100 spins with all-to-all anisotropic exchange: bounds from sums of squares

100 spins ½ in a fully symmetric state have antiferromagnetic couplings along x and ferromagnetic ones along y, in a field (0, 0, 150). On the 101 states of S = 50, with [S_x, S_y] = iS_z,
H = 2 S_x² − S_y² − 150 S_z.
Bound the lowest eigenvalue E.

Bounds are rounded outwards (lower ones down, upper ones up). Gaps come from the printed numbers, unless stated otherwise.

A coherent state along the unit vector n has ⟨S_x²⟩ = 2475 n_x² + 25, so ⟨H⟩ = 4950 n_x² − 2475 n_y² − 7500 n_z + 25. At n = (0, 0, 1), E ≤ −7475.0. At the unrounded minimum the curvatures of ⟨H⟩/S are 51.00 and 348.0, so harmonic fluctuations would lower its −7475.00 by (√348.0 − √51.00)²/4, to −7508.14 (uncertified). With m the projection on the unrounded best n, the states m = 49 and 48 lie 200 and 398 above m = 50, and |⟨50|H|48⟩| ≈ 106. Mixing m ≥ 48 gives E ≤ −7501.25, m ≥ 46 gives E ≤ −7506.66, m ≥ 42 gives E ≤ −7508.10 and m ≥ 34 gives E ≤ −7508.16.

Berezin–Lieb. H is an integral over coherent-state projectors, which resolve the identity, of a function found by S_x → 51 n_x and S_x² → 51·51.5 n_x² − 25.5. So E is at least that function's minimum on the sphere. The function is 5253 n_x² − 2626.5 n_y² − 7650 n_z − 25.5. Adding 3834.69 (n² − 1) and completing squares, E ≥ −25.5 − 3834.69 − 3825²/3834.69 ≥ −7675.6.

Real squares. Adding 1.49 times the Casimir S_x² + S_y² + S_z² = 2550 gives H + 3799.5 = 3.49 S_x² + 0.49 S_y² + 1.49 S_z² − 150 S_z. Completing each square, E ≥ −3799.5 − 75²/1.49 ≥ −7574.7. Equality would need the sharp values S_x = 0, S_y = 0 and S_z ≈ 50.3, against ΔS_x ΔS_y ≥ |⟨S_z⟩|/2 ≈ 25.15.

Complex squares are positive too, and bring in the commutators:
A = 3.495 S_x + 1.315 iS_y, A†A = 12.215025 S_x² + 1.729225 S_y² − 4.595925 S_z,
B = 1.495 S_z − 74.3425, B†B = 2.235025 S_z² − 222.284075 S_z + 5526.80730625.
With 1.495 times the Casimir,
H + 3812.25 = 3.495 S_x² + 0.495 S_y² + 1.495 S_z² − 150 S_z = A†A/3.495 + B†B/1.495 + r S_y² − 74.3425²/1.495,
where r = 0.495 − 1.315²/3.495 ≈ 0.00023 > 0. So E ≥ −3812.25 − 74.3425²/1.495 ≥ −7509.12.

Diagonalization gives E ≤ −7508.1651, which is about 33.2 below the best coherent state's −7475.00. Gaps are shares of that 33.2. The ground state's unrounded moments give ⟨A†A/3.495⟩ ≈ 0.051, ⟨B†B/1.495⟩ ≈ 0.88 and ⟨r S_y²⟩ ≈ 0.015. The best sums of squares of polynomials of degree d in the spin give these bounds, beside the (uncertified) moments of their dual solutions. Each row has its own certificate, which isn't printed, so d = 1 can beat the rounded squares above.
d | operators | E ≥ | gap | ⟨S_x²⟩ | ⟨S_y²⟩ | ⟨S_z²⟩ | ⟨S_z⟩ | time
1 | 4 | −7509.0955 | 2.8% | 9.36 | 66.12 | 2474.52 | 49.74 | 20 ms
2 | 9 | −7508.1652 | 0.00030% | 9.71 | 63.79 | 2476.50 | 49.76 | 70 ms
exact | – | −7508.1652 | – | 9.71 | 63.79 | 2476.51 | 49.76 | –

For other spins, with the linear terms multiplied by S/50, the energy, that scale and each method's gap are below. The row S = 50 uses the figures above, and the others unrounded ones.
S | E ≤ | scale | Berezin–Lieb | real squares | d = 1 | d = 2
25/2 | −470.3 | 7.85 | 544% | 214% | 11% | ≤0.01%
25 | −1878.7 | 16.3 | 519% | 205% | 5.5% | ≤0.01%
50 | −7508.1 | 33.2 | 504% | 200% | 2.8% | 0.00030%
100 | −30017.0 | 67.0 | 498% | 198% | 1.4% | ≤0.01%